Lower bounds from spin-reflection positivity for the diphenylmethyl radical in the extended Hubbard model

The molecule is C₁₃H₁₁, with the SMILES [CH](c1ccccc1)c1ccccc1. Its 13 carbons, numbered in that order, have one π orbital each, and the 14 bonds are 1–2–…–7, 8–9–10–11–12–13, 1–8, 2–7 and 8–13. The Hamiltonian is H = −t Σ hᵢⱼ + U Σ nᵢ↑nᵢ↓ + V Σ (nᵢ − 1)(nⱼ − 1), where hᵢⱼ = Σσ (c†ᵢσ cⱼσ + h.c.) hops along a bond. Here t = 1, U = 3 and V = 1 on the bonds, so energies are in units of t.

E(M) is the lowest energy of this finite lattice model with 13 π electrons and Sᶻ = M, that is, with total spin at least M. We certify these energies and the spin gap.

Bounds are rounded outwards (lower ones down, upper ones up), unless marked ≈. Differences and percentages come from the printed numbers, and errors marked < are rounded up.

Atoms 1, 3, 5, 7, 9, 11 and 13 form one sublattice, against six in the other, and we start from half the difference, M = 1/2. Exchange particles and holes for the down spins, with a sign on one sublattice. A state becomes a 1716×1716 matrix W, indexed by the occupations a of seven up electrons and b of seven down holes. H acts as L(W) = TW + WT + D∘W, where T is the spinless hopping, ∘ multiplies entries, and D(a, b) = ½Σᵢⱼ Vᵢⱼ(aᵢ − bᵢ)(aⱼ − bⱼ) with Vᵢᵢ = 3. Moving one electron from atom 1 to 2 costs D = 3 − 1 = 2. The matrix V has no eigenvalue below 0.76, so the cross term −a·Vb is minus a Gram matrix.

Replacing a Hermitian W by |W| can't raise that term and changes no other, so some lowest state has W₀ ⪰ 0 (Lieb). If W ≻ 0 and L(W) ⪰ eW, then E(1/2) tr(W₀W) = tr(W₀L(W)) ≥ e tr(W₀W). This matrix form of Barta's bound needs only 1716×1716 factorizations for 2,944,656 amplitudes. The Hückel levels are ±2.236, ±2, ±1.414, ±1 (three times) and 0. W = 1 has L(W) = 2T, so the lowest seven give e ≈ 2×(−8.650) = −17.300. The best determinant found gives −10.59303 and a converged Lanczos vector −11.53949. Errors below are measured from the latter, as shares of the correlation energy between the two, 0.94646.

The matrix exp(−βT) is a projected spin-density-wave state, and multiplying its entries by exp(−gD), a Jastrow factor, keeps it positive. With tr W² = 1 and δ = 10⁻⁷ added to the diagonal, the largest e and the Rayleigh quotient bracket E(1/2) (a dash is below −100):

β | g = 0 | g = 0.1 | g = 0.2
0.5 | [−13.1, −9.2] | [−13.1, −8.5] | [−13.6, −7.6]
1 | [−68, −10.70] | [−14.1, −10.87] | [−12.40, −10.5]
3 | [–, −10.4] | [−38, −11.25] | [−26, −11.468]

The best lower bound here, at β = 1 and g = 0.2, errs by 91%, and the best upper bound, at β = 3 and g = 0.2, by 7.6%. The latter state's own lower bound is worse than that of W = 1. Lanczos vectors grown from W = 1 needn't be positive, so δ is tuned for their lower bounds.

steps | least eigenvalue of W | δ | E(1/2) ≥ | error | E(1/2) ≤ | error
8 | −0.01 | 0.1 | −12.45 | 96% | −11.097 | 47%
16 | −0.003 | 0.03 | −13.63 | 221% | −11.5373 | 0.23%
32 | −10⁻⁶ | 3×10⁻⁵ | −11.72 | 19% | −11.53949 | <0.002%

After 78 Lanczos steps, W's eigenvalues begin 0.911, 0.145, 0.143, 0.126 and 0.126, and 128 of the 1716 are below 10⁻⁷. With δ = 10⁻⁹ it proves −11.53950 ≤ E(1/2) ≤ −11.53949, in 48 s. Other sectors go the same way.

M | size of W | free electrons | E(M) ≥ | E(M) ≤ | E(M) − E(M − 1)
1/2 | 1716 | −17.300 | −11.5395 | −11.5394 | –
3/2 | 1287 | −15.300 | −10.1934 | −10.1933 | [1.3460, 1.3462]
5/2 | 715 | −13.300 | −8.7926 | −8.7925 | [1.4007, 1.4009]
7/2 | 286 | −11.300 | −7.0850 | −7.0849 | [1.7075, 1.7077]
9/2 | 78 | −8.472 | −5.1848 | −5.1847 | [1.9001, 1.9003]
11/2 | 13 | −4.472 | −2.7045 | −2.7044 | [2.4802, 2.4804]
13/2 | 1 | 0.000 | 0.0000 | 0.0000 | [2.7044, 2.7045]

So the ground state is a doublet, and the lowest state of higher spin is 1.3460 to 1.3462 above it, against 2.000 for free electrons.